Local-energy lower bounds in the triplet M = 0⁺ sector of charges −1, −1, +5 with masses 1, 1, 0.5 in a plane

Particles 1, 2 and 3 have charges −1, −1, +5 and masses 1, 1, 0.5, and move in a continuous plane, with 1/r potentials. The first two are identical, with spin ½. With ħ = 1,
H = p₁²/2 + p₂²/2 + p₃² − 5/r₁ − 5/r₂ + 1/r₁₂,
where r₁ and r₂ are measured from particle 3 and p₃ = −p₁ − p₂.
The triplet M = 0⁺ sector has angular momentum 0, even parity under reflection and antisymmetry in the positions of 1 and 2. Its continuum starts at E∞ = −50/3, the 1s energy of the pair (1, 3), whose reduced mass is 1/3. Bound the bottom E₁ of its spectrum from below without knowing any higher level, with gaps relative to the binding energy B = E∞ − E₁.

Bounds and the final range are rounded outwards (lower ends down, upper ends up). Gaps come from the printed numbers.

Barta's inequality. Exchange symmetry forces a node on r₁ = r₂. Take φ = N exp(−S) with N = (r₂² − r₁²), which needn't be normalizable. Writing ψ = φf gives ⟨H⟩ = ∫ |φ|² Σᵢ|∇ᵢf|²/(2mᵢ) + ⟨Hφ/φ⟩, so E₁ is at least the infimum of the local energy Hφ/φ = V + Σᵢ(ΔᵢS − |∇ᵢS|² + 2∇ᵢS·∇ᵢN/N)/(2mᵢ), as the kinetic energy annihilates N. The poles of the potential V cancel if S's slope in each distance is exactly that pair's reduced mass times its attraction, divided by ½ (in a plane) plus the order of N's zero where that pair meets, here (1/3) × 5/0.5 and −0.5 × 1/1.5. That gives S₀ = (10/3)r₁ + (10/3)r₂ − (1/3)r₁₂ and, with θᵢ the angle at particle i,
Hφ/φ = −301/9 + (10/9) cos θ₁ + (10/9) cos θ₂ − (200/9) cos θ₃ + (20 + (40/3) cos θ₃)/(r₁ + r₂),
whose last term is positive and vanishes far out. The rest is least on a straight line, since a stationary triangle would need all three cosines' coefficients to share a strict sign. With particle 1, 2 or 3 in the middle it is −167/3, −167/3 or −9, so E₁ ≥ −167/3. Dropping the repulsion and p₃² gives −500/9, which is better. From above, 142 Hylleraas terms give E₁ ≤ −18.1319, which sets the scale B ≈ 1.465.

Cubic corrections. Take S = S₀ + P/(ℓ² + r₁² + r₂²) with ℓ = 3, where the cubic P leaves those slopes unchanged wherever two particles meet. Hφ/φ is concave in P, so the best P solves a convex problem. Its terms were dropped one at a time, always the one least missed on a sample of triangles. The table admits them in the reverse order, and gives the best bound so far:
term added | E₁ ≥ | gap/B
(r₁³ + r₂³) | −28.4 | 7.0
(r₁ + r₂)(r₁r₂ − r₁₂²) | −27.72 | 6.5
(r₁² + r₂²) | −23.2 | 3.5
r₁₂³ | −21.86 | 2.5
r₁₂² | −21.39 | 2.2
[r₁r₂(r₁ + r₂ − r₁₂) + r₁₂(r₁² + r₂²)/2] | −21.38 | 2.2
With all the terms, ℓ = 0.2 gives −27.61, ℓ = 0.5 gives −25.28 and ℓ = 1 gives −23.18.

Certificates. Clearing denominators turns Hφ/φ − E into a polynomial of degree 12, and its Bernstein coefficients are checked to be nonnegative on boxes of size and shape that cover all triangles, however large. With P's coefficients rounded, which can cost a little,
P = −3.3(r₁³ + r₂³) proves E₁ ≥ −28.6;
P = −3.2(r₁² + r₂²) − 2.6(r₁³ + r₂³) − 0.43r₁₂³ − 0.89(r₁ + r₂)(r₁r₂ − r₁₂²) proves E₁ ≥ −22. On a few triangles, the local energy of S₀ compares as follows with that for the last P, whose three parts use the unrounded slopes:
r₁, r₂, r₁₂ | Hφ/φ for S₀ | S's three slopes | V | terms linear in S | quadratic term | Hφ/φ
1, 2, 2 | −30.0 | 2.45, 0.892, 0.0610 | −7.0 | 1.4 | −11.4 | −17.0
1, 2, 3 | −6.8 | 2.71, 1.10, −0.0183 | −7.17 | −5.45 | −6.80 | −19.42
1, 5, 4 | −50.1 | 3.06, 0.0734, 0.298 | −5.8 | 6.2 | −13.7 | −13.3
1, 5, 6 | −7.9 | 3.51, 0.244, 0.171 | −5.8 | 1.9 | −17.5 | −21.4
2, 3, 4 | −22.8 | 2.09, 0.703, 0.347 | −3.9 | −3.8 | −7.4 | −15.1
3, 4, 5 | −29.0 | 1.81, 0.703, 0.550 | −2.7 | −2.4 | −6.9 | −12.0

What holds the cubic bound down at ℓ = 3. The dual optimum (uncertified) is a distribution over the triangles where Hφ/φ is least, here with r₁ ≤ r₂. Each row merges nearby triangles and shows the heaviest:
weight | r₁, r₂, r₁₂
36% | infinitely large, as ≈ 0 : 1.00 : 1.00 (flat)
27% | 16.5, 60.2, 75.9
26% | 0.22, 1.16, 0.94 (flat)
11% | 0.46, 2.44, 2.90 (flat)
< 1% | all others

Higher degrees. Take S = S₀ + P/(ℓ² + r₁² + r₂²)ⁿ, with P of degree 2n + 1 and ℓ from a coarse scan:
n | coefficients | ℓ | E₁ ≥ | gap/B | seconds
1 | 6 | 3 | −21.38 | 2.2 | 0.5
2 | 23 | 4 | −18.437 | 0.21 | 2
3 | 55 | 3 | −18.2205 | 0.060 | 8
4 | 106 | 2 | −18.1454 | 0.0092 | 50
So −18.1454 ≤ E₁ ≤ −18.1319. The binding energy lies between 1.4652 and 1.4788.